Casimir inequalities for a spin-(½, ½, 3/2) Heisenberg strip with three sites, one square and two pentagons per cell

Each cell n ∈ ℤ has spins aₙ, bₙ and cₙ of lengths ½, ½ and 3/2 (ħ = 1), and

H = Σₙ [aₙ·cₙ + aₙ·aₙ₊₁ + aₙ·bₙ₊₁ + bₙ·cₙ₊₁ + cₙ·aₙ₊₂].

Bound the ground-state energy per cell, e, in exact rationals by adding angular momenta.

Bounds and percentage ranges are rounded outwards (lower ends down, upper ends up), but a fraction's decimal after ≈ is rounded to the nearest. The gap and percentages come from the printed bounds.

Averaged over n, let x = ⟨aₙ·cₙ⟩, y = ⟨aₙ·aₙ₊₁⟩, z = ⟨aₙ·bₙ₊₁⟩, u = ⟨bₙ·cₙ₊₁⟩ and v = ⟨cₙ·aₙ₊₂⟩, so that e = x + y + z + u + v. A block here is two groups of spins, with one coupling inside each and one between them. The pairs in a group of total length A add up to [A(A + 1) − Σs(s + 1)]/2, and groups of lengths A ≥ B have a scalar product in [−B(A + 1), AB]. A block's lowest level is a linear inequality on the means, and a linear program combines these.

Single bonds give x ≥ −5/4, y ≥ −3/4, z ≥ −3/4, u ≥ −5/4 and v ≥ −5/4, so e ≥ −5/4 − 3/4 − 3/4 − 5/4 − 5/4 = −21/4 = −5.25.

Blocks of three spins:
- a₃·(c₁ + c₃) ≥ −½×(3 + 1), so x + v ≥ −2 (the last optimum had −5/2).
- a₂·(a₁ + a₃) ≥ −½×(1 + 1), so y ≥ −1/2 (was −3/4).
- b₂·(a₁ + c₃) ≥ −½×(2 + 1), so z + u ≥ −3/2 (was −2).
Then e = (x + v) + y + (z + u) ≥ −2 − 1/2 − 3/2 = −4. An optimal point is x = −1, y = −1/2, z = −1/4, u = −5/4, v = −1.

Blocks of four spins:
- a₃·(c₁ + a₂ + c₃) ≥ −½×(7/2 + 1), so x + y + v ≥ −9/4 (was −5/2).
Then e = (x + y + v) + (z + u) ≥ −9/4 − 3/2 = −15/4 = −3.75. An optimal point is x = −5/4, y = −1/4, z = −1/4, u = −5/4, v = −3/4. Such blocks of five or six gain nothing in x, y, z, u and v alone.

Bring in the uncoupled p = ⟨cₙ·cₙ₊₂⟩ and q = ⟨aₙ·cₙ₊₂⟩, which must cancel in the end:
- a₃·(c₁ + a₂ + c₃ + a₄) ≥ −½×(4 + 1), so x + 2y + v ≥ −5/2.
- With c₁ + c₃ of length 0, 1, 2 or 3, 6 a₃·(c₁ + c₃) + c₁·c₃ is at least 0 − 15/4 = −15/4, −6 − 11/4 = −35/4, −9 − 3/4 = −39/4 or −12 + 9/4 = −39/4, so 6x + 6v + p ≥ −39/4.
- With a₁ + c₁ of length 1 or 2, −4 c₃·(a₁ + c₁) + 3 a₁·c₁ is at least −6 − 15/4 = −39/4 or −12 + 9/4 = −39/4, so 3x − 4p − 4q ≥ −39/4.
- a₃·(c₁ + a₂ + a₄) ≥ −½×(5/2 + 1), so 2y + v ≥ −7/4.
- With a₁ + c₃ of length 1 or 2, 4 b₂·(a₁ + c₃) + a₁·c₃ is at least −4 − 5/4 = −21/4 or −6 + 3/4 = −21/4, so 4z + 4u + q ≥ −21/4.
Then e = (7/16)(x + 2y + v) + (1/12)(6x + 6v + p) + (1/48)(3x − 4p − 4q) + (1/16)(2y + v) + (2/3)(z + u) + (1/12)(4z + 4u + q) ≥ −35/32 − 13/16 − 13/64 − 7/64 − 1 − 7/16 = −117/32 ≈ −3.6563. An optimal point is x = −3/4, y = −11/32, z = −1/4, u = −5/4, v = −17/16, p = 9/8, q = 3/4.

Bring in the uncoupled r = ⟨cₙ·aₙ₊₁⟩ and t = ⟨aₙ·cₙ₊₁⟩, which must cancel in the end:
- With c₁ + a₂ + c₃ of length ½, 3/2, 5/2 or 7/2, 7 a₃·(c₁ + a₂ + c₃) + c₁·a₂ + c₁·c₃ + a₂·c₃ is at least −21/4 − 15/4 = −9, −35/4 − 9/4 = −11, −49/4 + 1/4 = −12 or −63/4 + 15/4 = −12, so 7x + 7y + 7v + p + r + t ≥ −12.
- With a₁ + c₁ + a₂ of length ½, 3/2 or 5/2, −5 c₃·(a₁ + c₁ + a₂) + 3 (a₁·c₁ + a₁·a₂ + c₁·a₂) is at least −15/4 − 27/4 = −21/2, −45/4 − 9/4 = −27/2 or −75/4 + 21/4 = −27/2, so 3x + 3y − 5p − 5q + 3r − 5t ≥ −27/2.
- With c₁ + a₃ of length 1 or 2, −4 a₂·(c₁ + a₃) + c₁·a₃ is at least −2 − 5/4 = −13/4 or −4 + 3/4 = −13/4, so −4y + v − 4r ≥ −13/4.
- With a₁ + a₂ of length 0 or 1, −2 c₃·(a₁ + a₂) + 3 a₁·a₂ is at least 0 − 9/4 = −9/4 or −3 + 3/4 = −9/4, so 3y − 2q − 2t ≥ −9/4.
- c₁·a₂ ≤ ½×3/2, so r ≤ 3/4.
Then e = (77/596)(7x + 7y + 7v + p + r + t) + (1/596)(3x + 3y − 5p − 5q + 3r − 5t) + (9/298)(3x − 4p − 4q) + (27/1192)(−4y + v − 4r) + (9/149)(3y − 2q − 2t) + (1/4)(4z + 4u + q) + (87/1192)v − (13/298)r ≥ −231/149 − 27/1192 − 351/1192 − 351/4768 − 81/596 − 21/16 − 435/4768 − 39/1192 = −1047/298 ≈ −3.5134. An optimal point is x = −405/596, y = −1/4, z = −1/4, u = −323/298, v = −5/4, p = 549/298, q = 51/596, r = 3/4, t = 99/149.

All two-group blocks of up to six among nine consecutive spins (ordered a₁, b₁, c₁, a₂, …), with 24 unknowns, give e ≥ −3.4341 from 23 inequalities, a separate certificate that is not printed. The uncoupled p, q, r and t were picked with hindsight, by trying subsets of the means in this program's certificate.

From above, take products of blocks in which two groups at full length are coupled to their least total spin. The projection theorem gives the moments, and a bond between blocks has their product. Periods of 1, 2 and 3 cells were searched.
- Single spins, repeated every two cells: point a₁, b₂, c₂ up and b₁, c₁, a₂ down. Then x = −3/4, y = −1/4, z = 1/4, u = −3/4 and v = −3/4, so e ≤ −9/4 = −2.25.
- Pairs, repeated every two cells: couple c₂ with b₁ to total spin 1, pointing up, so that ⟨b₁·c₂⟩ = −5/4, ⟨cᶻ₂⟩ = 5/4 and ⟨bᶻ₁⟩ = −1/4; likewise c₃ with b₂, pointing down; point a₁ up and a₂ down. Then x = −5/8, y = −1/4, z = 1/8, u = −5/4 and v = −5/8, so e ≤ −21/8 = −2.625.
- Up to five spins, repeated every two cells: couple c₂ with b₁ + a₂ (spin 1) to total spin ½, pointing down, so that, for example, ⟨b₁·c₂⟩ = −5/4, ⟨cᶻ₂⟩ = −5/6 and ⟨bᶻ₁⟩ = 1/6; likewise c₃ with b₂ + a₃, pointing up. Then x = −5/4, y = −1/36, z = 1/36, u = −5/4 and v = −5/36, so e ≤ −95/36 ≈ −2.6389.

Numerically, locally translation-invariant density matrices on 9 spins certify e ≥ −3.318 (1 s for the best cluster tried), and a matrix-product state of bond dimension 32 certifies e ≤ −3.181 (2 s). The gap between the rational bounds −3.4341 (from all two-group blocks) and −95/36 is 0.795, about 25% of |e| ≈ 3.181. By the numerical bounds, the rational lower bound's own error is 14 to 32% of that gap.

The matrix-product state has x = −0.8759, y = −0.2174, z = 0.0504, u = −1.2346, v = −0.9043, p = 1.4202, q = −0.3216, r = 0.5456 and t = 0.4392 (uncertified). Its excess over −1047/298, which includes its own error, is the sum of each inequality's slack times its multiplier:

inequality | slack | multiplier | product
7x + 7y + 7v + p + r + t ≥ −12 | 0.4218 | 77/596 | 0.0545
3x + 3y − 5p − 5q + 3r − 5t ≥ −27/2 | 4.1679 | 1/596 | 0.0070
3x − 4p − 4q ≥ −39/4 | 2.7279 | 9/298 | 0.0824
−4y + v − 4r ≥ −13/4 | 1.0329 | 27/1192 | 0.0234
3y − 2q − 2t ≥ −9/4 | 1.3626 | 9/149 | 0.0823
4z + 4u + q ≥ −21/4 | 0.1916 | 1/4 | 0.0479
v ≥ −5/4 | 0.3457 | 87/1192 | 0.0252
r ≤ 3/4 | 0.2044 | 13/298 | 0.0089

These products, from the rounded means, add up to 0.3316.

With coupling J on the v bonds, e = x + y + z + u + Jv. Keep to coupled pairs. Other blocks then matter too:
- a₁·(c₁ + a₂) ≥ −½×(2 + 1), so x + y ≥ −3/2.

J | optimal x, y, z, u, v | e ≥
0 to 1 | −5/4, −1/4, −1/4, −5/4, −3/4 | −3 − (3/4)J
1 to 4 | −3/4, −1/4, −1/4, −5/4, −5/4 | −5/2 − (5/4)J